⁹Li in the p3/2–p1/2 shell model with a Gaussian force, spin 1/2

⁹Li is modelled as one proton and four neutrons outside an inert ⁴He core, in the finite basis of the orbits 0p3/2 and 0p1/2 at ε = 0 and 3 MeV. They interact only through the force v exp(−r₁₂²/b²), for oscillator orbitals of length b, with v = −36, −24, −6 and 15 MeV in triplet-even, singlet-even, triplet-odd and singlet-odd states. Bound E, the lowest of the 6 levels with spin I = 1/2.

Bounds are rounded outwards (lower ones down, upper ones up). Gaps come from the printed numbers, and each set of other percentages is rounded to sum to 100%, counting any unlisted rest.

Diagonal elements of the interaction V, in MeV:
p3/2–p3/2, J = 0…3: −2.87, −2.03, −1.11, −3.85
p3/2–p1/2, J = 1, 2: −4.15, −3.85 (T = 0) and −0.38, −1.84 (T = 1)
p1/2–p1/2, J = 0, 1: −1.63, −2.87
Between J = 0 pairs in p3/2, p1/2, V ≈ [−2.87, −1.75; −1.75, −1.63].

Average over all determinants of protons (p3/2)¹, neutrons (p3/2)⁴. Pair counts times means of the unrounded V, isospin 0 then 1, are 2.5·(−3.304) + 7.5·(−1.404) for p3/2–p3/2. With Σε = 0, this centroid, taken without regard to spin, is −18.79.

H is the sum over 10 pairs of V + (ε₁ + ε₂)/4, whose lowest eigenvalues, with their (J, T), are at least −5.682 (1, 0), −3.850 (3, 0), −3.721 (0, 1) and −3.100 (2, 0). So E ≥ 10·(−5.682) ≥ −56.82. By Sasaki's bound one pair state holds at most (5 − 1)/2 = 2 pairs, so filling the multiplets gives E ≥ 6·(−5.682) + 4·(−3.850) ≥ −49.50.

Minimizing ⟨H⟩ over two-body density matrices that obey necessary conditions gives a lower bound. Coupled to good angular momentum, the matrix has 15 entries, with ⟨I²⟩ = 3/4 and ⟨T²⟩ ≥ 15/4. D, Q and G require ⟨O†O⟩ ≥ 0 for O = aa, a†a† and a†a, and T1 and T2 require ⟨O†O + OO†⟩ ≥ 0 for a†a†a† and a†a†a, in blocks labelled by the rank and isospin of O. Where a row's optimum clearly violates a block not yet imposed, one is named. The last row gives up isospin averaging, to fix exactly Z = 1 valence proton.
conditions | blocks, largest size | E ≥ | gap | violated eigenvalue | time
D | 6, 3 | −32.67 | 233% | G(1, 0): −0.74 | 20 ms
DQ | 12, 3 | −32.67 | 233% | G(1, 0): −0.74 | 20 ms
DG | 14, 4 | −24.72 | 104% | Q(1, 0): −0.051 | 20 ms
DQG | 20, 4 | −24.59 | 102% | T1(1/2, 1/2): −0.13 | 30 ms
+T1 | 27, 5 | −22.90 | 75% | T2(3/2, 1/2): −0.037 | 40 ms
+T2 | 36, 17 | −22.84 | 74% | – | 80 ms
+sharp Z | 40, 33 | −19.99 | 28% | – | 0.2 s
From above, diagonalization (21 states, 30 ms) gives −18.29. So −19.99 ≤ E ≤ −18.29 MeV, with the lower bound from the +sharp Z row, whose own certificate isn't printed. Gaps to that upper bound are shares of 6.16 MeV, the depth of V's lowest eigenvalue.

In the trial state, the DQG certificate's squares make up its gap of 6.30 MeV (G 49%, D 40%, Q 11%). Of its 8 G blocks, these matter most. Listed, from unrounded values, are the lowest eigenvalue at the DQ optimum, the MeV lost if the block is dropped, its squares' value in the trial state, and the main transitions in its leading square.
block | eigenvalue | loss | value | transitions
(1, 0) | −0.74 | 3.3 | 2.90 | 66% p1/2→p3/2, 12% p3/2→p3/2, 12% p1/2→p1/2
(2, 0) | −0.42 | 0.081 | 0.16 | 74% p3/2→p3/2, 26% p1/2→p3/2

The orbits' occupations (uncertified), and the number of pairs in the fullest J = 0 isotriplet:
optimum | p3/2 | p1/2 | pairs
DQ | 3.87 | 1.13 | 4.70
DQG | 4.35 | 0.65 | 1.34
+T1 | 4.39 | 0.61 | 1.52
+T2 | 4.34 | 0.66 | 1.43
diagonalization | 3.78 | 1.22 | 1.08

The lowest level of each of these spins, with the same H, has these two lower bounds and upper bound:
I | DQG | +T2, proton number fixed exactly | E ≤
1/2 | −24.59 | −19.99 | −18.29
3/2 | −23.69 | −20.64 | −20.59
5/2 | −22.11 | −19.06 | −18.08
7/2 | −19.84 | −16.79 | −16.78
Above the I = 3/2 level, I = 1/2 lies at 0.60 to 2.35, I = 5/2 lies at 1.53 to 2.56 and I = 7/2 lies at 3.80 to 3.86 MeV.